Casimir bounds for spins 3/2 and 5/2 on a truncated tetrahedron with capped hexagons

Sites 1, 2, 3, 4, 6, 7, 8, 9, 11, 12, 14, 16 have spin s = 3/2; sites 5, 10, 13, 15 have spin s = 5/2. H = Σ J Sᵢ·Sⱼ over 42 bonds:
J = 4 on the path 12–13–…–16, 1–5, 1–13, 2–10, 2–13, 3–5, 3–10, 4–5, 4–10, 5–6, 5–7, 5–8, 6–13, 7–15, 8–15, 9–10, 9–15, 10–11, 10–12, 11–15, 13–16
J = 1 on 1–6, 2–12, 3–4, 7–8, 9–11, 14–16
J = −1 on 1–2, 1–3, 2–3, 4–8, 4–9, 6–7, 6–14, 7–14, 8–9, 11–12, 11–16, 12–16
Bound E₀, the lowest of its 2.2×10¹⁰ energies, by splitting H into solvable pieces.

Bounds, including those in the coupled state's steps, are rounded outwards (lower ones down, upper ones up). Gaps, the slack and its shares come from the printed numbers.

If H is a sum of pieces, E₀ is at least the sum of their lowest eigenvalues. S(A) sums the spins on the sites A, so S(A)² = Σ s(s+1) + 2Σ Sᵢ·Sⱼ. Two such spins of sizes a and b, coupled to c (written a ⊗ b → c), have S(A)·S(B) = [c(c+1) − a(a+1) − b(b+1)]/2. Images are under the 24 symmetries generated by (2 3)(4 12)(5 13)(7 14)(8 16)(9 11), (1 2)(5 10)(6 12)(7 11)(8 9)(14 16) and (1 4 7)(2 9 14)(3 8 6)(10 15 13)(11 16 12).

Minimizing each bond, E₀ ≥ −12×(3/2)×(3/2) − 24×4×(3/2)×(5/2 + 1) − 6×(3/2)×(3/2 + 1) = −553.5. That would need S₅·S(1,3,4,6,7,8) = −6×5.25 = −31.5, below its minimum −25.

A star is a site with some of its neighbours. A linear program shares the couplings among stars:
  3.5 S₅·S(1,3,4,6,7,8) ≥ −3.5×(5/2)×(9 + 1) = −87.5 [4 images]
  0.5 S₁·S(5,6,13) ≥ −0.5×(3/2)×(13/2 + 1) = −5.625 [12 images]
  −S₁·S₂ ≥ −(3/2)×(3/2) = −2.25 [12 images]
Pairs in several pieces get their full J: 3.5 + 0.5 = 4 on 1–5; 2×0.5 = 1 on 1–6 (and pairs equivalent by symmetry). So E₀ ≥ −4×87.5 − 12×5.625 − 12×2.25 = −444.5. No weights do better: ⟨Sᵢ·Sⱼ⟩ = 2.25 on 1–2; −25/6 on 1–5; −35/12 on 1–6 (and images) obeys all such inequalities at this energy. But it makes S(1,5,6)² = 16.25 + 2×(−2×25/6 − 35/12) = −6.25, below its minimum 0.75.

Adding triangles:
  3.5 S₅·S(1,3,4,6,7,8) ≥ −3.5×(5/2)×(9 + 1) = −87.5 [4 images]
  0.25 S(1,5,6)² ≥ 0.25×(1/2)×(3/2) = 0.1875 [12 images]
  −S₁·S₂ ≥ −(3/2)×(3/2) = −2.25 [12 images]
Pairs in several pieces get their full J: 3.5 + 0.5 = 4 on 1–5; 2×0.5 = 1 on 1–6 (and pairs equivalent by symmetry). Subtract the squares' s(s+1) terms, 3×8.75 + 6×3.75 = 48.75. So E₀ ≥ −4×87.5 + 12×0.1875 − 12×2.25 − 48.75 = −423.5. Bicliques such as S(1,2)·S(3,13) gain nothing.

S(A)², S(B)² and S(A)·S(B) commute, so mixed pieces are solvable too, bonded or not:
  4 S₅·S(1,3,4,6,7,8) + 0.25 S(1,3,4,6,7,8)² is least at 5/2 ⊗ 9 → 13/2: 4×(−25) + 0.25×90 = −77.5 [4 images]
  −1.5 S₁·S₂ ≥ −1.5×(3/2)×(3/2) = −3.375 [12 images]
  −0.5 S₁·S₄ ≥ −0.5×(3/2)×(3/2) = −1.125 [24 images]
  −0.5 S₁·S₈ ≥ −0.5×(3/2)×(3/2) = −1.125 [12 images]
Pairs in several pieces get their full J: 0.5 − 1.5 = −1 on 1–2; 0.5 − 0.5 = 0 on 1–4, 1–8; 2×0.5 = 1 on 1–6 (and pairs equivalent by symmetry). Subtract the squares' s(s+1) terms, 6×3.75 = 22.5. So E₀ ≥ −4×77.5 − 12×3.375 − 24×1.125 − 12×1.125 − 22.5 = −413.5.

Any state's mean energy bounds E₀ from above. A collinear state with 5, 10, 13, 15 down frustrates 1–6, 2–12, 3–4, 7–8, 9–11, 14–16 and gives −24×15 − 12×2.25 + 6×2.25 = −373.5. In a coupled state Sᵢ acts as gᵢS(A) (projection theorem), with g = 1 at first. Joining A to B adds the energy K times the product S(A)·S(B), where K = Σ J gᵢgⱼ over the bonds between them:
  Align S(1,3,4,6) to 6: g = 1/4, inner bonds −1×2.25 + 2×1×2.25 = 2.25.
  Align S(2,12) to 3: g = 1/2, inner bonds 1×2.25 = 2.25.
  Align S(7,8,9,11,14,16) to 9: g = 1/6, inner bonds 3×1×2.25 − 3×1×2.25 = 0.
  Align S(10,13) to 5: g = 1/2.
  S(7,8,9,11,14,16) with S₁₅, 9 ⊗ 5/2 → 13/2: product (48.75 − 90 − 8.75)/2 = −25, K = 6×4×(1/6) = 4, energy −100; g scales by (90 − 25)/48.75 = 4/3 and −1/3.
  S(1,3,4,6) with S(7,8,9,11,14,15,16), 6 ⊗ 13/2 → 25/2: product (168.75 − 42 − 48.75)/2 = 39, K = −4×1×(2/9)×(1/4) = −2/9, energy −26/3; g scales by (42 + 39)/168.75 = 12/25 and 13/25.
  S(1,3,4,6,7,8,9,11,14,15,16) with S₅, 25/2 ⊗ 5/2 → 10: product (110 − 168.75 − 8.75)/2 = −33.75, K = 4×4×(3/25) + 2×4×(26/225) = 128/45, energy −96; g scales by (168.75 − 33.75)/110 = 27/22 and −5/22.
  S(1,3…9,11,14,15,16) with S(2,12), 10 ⊗ 3 → 13: product (182 − 110 − 12)/2 = 30, K = −2×1×(81/550)×(1/2) − 2×1×(39/275)×(1/2) = −159/550, energy −477/55; g scales by (110 + 30)/182 = 10/13 and 3/13.
  S(1…9,11,12,14,15,16) with S(10,13), 13 ⊗ 5 → 8: product (72 − 182 − 30)/2 = −70, K = 4×4×(81/715)×(1/2) + 4×4×(3/26)×(1/2) + 4×4×(6/55)×(1/2) = 1932/715, energy < −189.146.
So E₀ ≤ 2×2.25 − 100 − 26/3 − 96 − 477/55 − 189.146 < −397.98, with S = 8.

method | certified E₀ | relative gap to −407.08
42 bonds | ≥ −553.50 | 36%
+ 540 stars | ≥ −444.50 | 9.2%
+ 28 triangles | ≥ −423.50 | 4.0%
+ 42 bicliques | ≥ −423.50 | 4.0%
52 pieces as above | ≥ −413.50 | 1.6%
SDP, ⟨O†O⟩ ≥ 0 for O linear in the spins (9 moments, <0.1 s) | ≥ −572.41 | 41%
SDP, O quadratic (357 moments, 0.6 s) | ≥ −407.43 | 0.086%
collinear | ≤ −373.50 | 8.2%
coupled | ≤ −397.98 | 2.2%
matrix-product state (80 multiplets kept, S = 8, 7 s) | ≤ −407.08 | 0

Uncertified ⟨Sᵢ·Sⱼ⟩, averaged over images, in the matrix-product state (coupled state in brackets): 2.19 (2.19) on 1–2, −4.11 (−4.01) on 1–5, 2.25 (2.25) on 1–6. The last split's slack, −407.08 + 413.5 = 6.42, divides among its pieces by how far their means in that state (from unrounded correlations) exceed their minima:
piece | mean | minimum | share with images
4 S₅·S(1,3,4,6,7,8) + 0.25 S(1,3,4,6,7,8)² | −76.464 | −77.5 | 65%
−1.5 S₁·S₂ | −3.284 | −3.375 | 17%
−0.5 S₁·S₄ | −1.093 | −1.125 | 12%
−0.5 S₁·S₈ | −1.091 | −1.125 | 6%